Bounds on the magnetization of the Kondo lattice model on the two-leg ladder with flux π at n = 1

Spin-½ electrons move on an infinite one-dimensional lattice with sites A and B in each cell. Each site i also has a localized spin ½, labelled i′. Each cell's bonds, with the far end's cell offset in brackets, are of two types:
  α: A–A(1), with t = 1; B–B(1), with t = −1
  β (rungs): A–B, with t = 2
Each site has three bonds.

  H = −Σ_bonds t T_ij + Σ_sites J_K S_i·S_i′,

with T_ij = Σ_σ (c†_iσ c_jσ + h.c.) and S_i the spin at i. Here J_K = 1.5. There is n = 1 electron per site. Let m be twice the total Sᶻ per site, and e(m) the lowest energy per site at that m. How large can m be in a ground state, with and without a field term −b m?

Bounds are rounded outwards (lower ones down, upper ones up), the lines' intercepts down and trial values Φ up; a tiny safety margin can shift even round values. Percentages come from the printed numbers, and the percentage of saturation is rounded up.

Lower bounds come from Anderson's argument. In a symmetry-averaged state equivalent terms have equal means, so one cell of H − 2bSᶻ has the same mean as any cluster operator h with the same total coefficient for each type of term. That mean is at least the lowest level of h over all particle numbers. All sites are equivalent. Symmetries may change signs of c, so within a type a hopping on a bond of opposite t counts with a minus sign. The coefficients are optimized on the sites A0 B0 A1, and then on A0 B0 A1 B1, there with T_ij and S_i·S_j allowed on further pairs, in 0.5 s a point. Sites are named by position, so B1 is site B of cell 1. Upper bounds are from matrix-product states of bond dimension up to 56. The gap between the two is given relative to the energy 1.410 that the lowest trial state gains over uncorrelated sites, filled at random so as to minimize just the on-site terms. These have energy −1.125.

At m = 1/2, with sites numbered from 1 as listed, the coefficients on three sites, at b = 0, round to
  h = −2 T_13 − 2 T_12 + 3 S_1·S_1′.
With 0, 1, 2, … electrons the lowest levels are about 0.00, −4.17, −5.854, −5.854, −5.854, −4.17, 0.00. The proved minimum gives e ≥ −5.8540/2 = −2.927.

At m = 5/3, the coefficients on three sites, at b = 4.39, round to
  h = −2 T_13 − 2 T_12 + 0.98 S_1·S_1′ + 1.01 S_2·S_2′ + 1.01 S_3·S_3′ − 8.51 Sᶻ_1 − 4.53 Sᶻ_2 − 4.52 Sᶻ_3 − 5.69 Sᶻ_1′ − 5.93 Sᶻ_2′ − 5.94 Sᶻ_3′.
The levels are about −8.78, −14.79, −16.800, −16.810, −16.800, −14.79, −8.78. The proved minimum gives e ≥ [−16.8101 + 4.39 × 10/3]/2 ≥ −1.089. A separate certificate, not shown, has less rounded coefficients, and its own minimum over all particle numbers gives −1.088.

The table's other lower bounds, including all those on 4 sites, come from separate certificates that are not shown. Unless stated otherwise, what follows uses the better lower bound in each row. Full polarization is m = 2. Each certificate holds at every m, as a line of slope b below e(m).
m | lower bound, 3 sites | lower bound, 4 sites | upper bound | gap | the better bound's line
0 | −2.927 | −2.911 | −2.535 | 27% | −2.911
1/2 | −2.927 | −2.890 | −2.502 | 28% | −2.911 + 0.041m
1 | −2.870 | −2.854 | −2.460 | 28% | −3.968 + 1.114m
4/3 | −2.550 | −1.778 | −1.614 | 12% | −6.082 + 3.228m
3/2 | −1.819 | −1.240 | −1.158 | 5.8% | −6.082 + 3.228m
5/3 | −1.088 | −0.702 | −0.671 | 2.2% | −6.082 + 3.228m
The fully polarized state is a single product state, with e(2) = 0.375 exactly.

Without a field, no line may lie above a trial energy at the ground state's m. Here the state with m = 0 reaches −2.535, so m ≤ (−2.535 + 6.082)/3.228 ≤ 1.10. That is 55% of saturation at most. By convexity and spin reversal e(0) is the minimum, so full polarization costs at least 0.375 + 2.535 = 2.91 and at most 0.375 + 2.911 = 3.286 per site. To beat the state with m = 5/3, saturation needs b ≥ (0.375 + 0.671)/(1/3) ≥ 3.138.

In a field, m minimizes e − bm. A line a + sm and a trial value Φ of e − bm then require a + (s − b)m ≤ Φ.
  At b = 0.6 the state with m = 1 reaches −3.060, so m ≥ (−3.060 + 2.911)/(0.041 − 0.6) ≥ 0.26 and m ≤ (−3.060 + 6.082)/(3.228 − 0.6) ≤ 1.15.
  At b = 1.3 the state with m = 1 reaches −3.760, so m ≥ (−3.760 + 2.911)/(0.041 − 1.3) ≥ 0.67 and m ≤ (−3.760 + 6.082)/(3.228 − 1.3) ≤ 1.21.
  At b = 1.9 the state with m = 1 reaches −4.360, so m ≥ (−4.360 + 2.911)/(0.041 − 1.9) ≥ 0.77 and m ≤ (−4.360 + 6.082)/(3.228 − 1.9) ≤ 1.30.
  At b = 2.6 the state with m = 4/3 reaches −5.080, so m ≥ (−5.080 + 2.911)/(0.041 − 2.6) ≥ 0.84 and m ≤ (−5.080 + 6.082)/(3.228 − 2.6) ≤ 1.60.

Convexity also brackets the field that holds a given m between chords (lower limits under 0.01 are left out):
  m = 1/2: b ≤ (−2.460 + 2.890)/0.5 ≤ 0.86
  m = 1: b ≤ (0.375 + 2.854) ≤ 3.23
  m = 4/3: b ≥ (−1.778 + 2.460)/(1/3) ≥ 2.04 and b ≤ (0.375 + 1.778)/(2/3) ≤ 3.23
  m = 3/2: b ≥ (−1.240 + 2.460)/0.5 ≥ 2.44 and b ≤ (0.375 + 1.240)/0.5 ≤ 3.23
  m = 5/3: b ≥ (−0.702 + 1.614)/(1/3) ≥ 2.73 and b ≤ (0.375 + 0.702)/(1/3) ≤ 3.24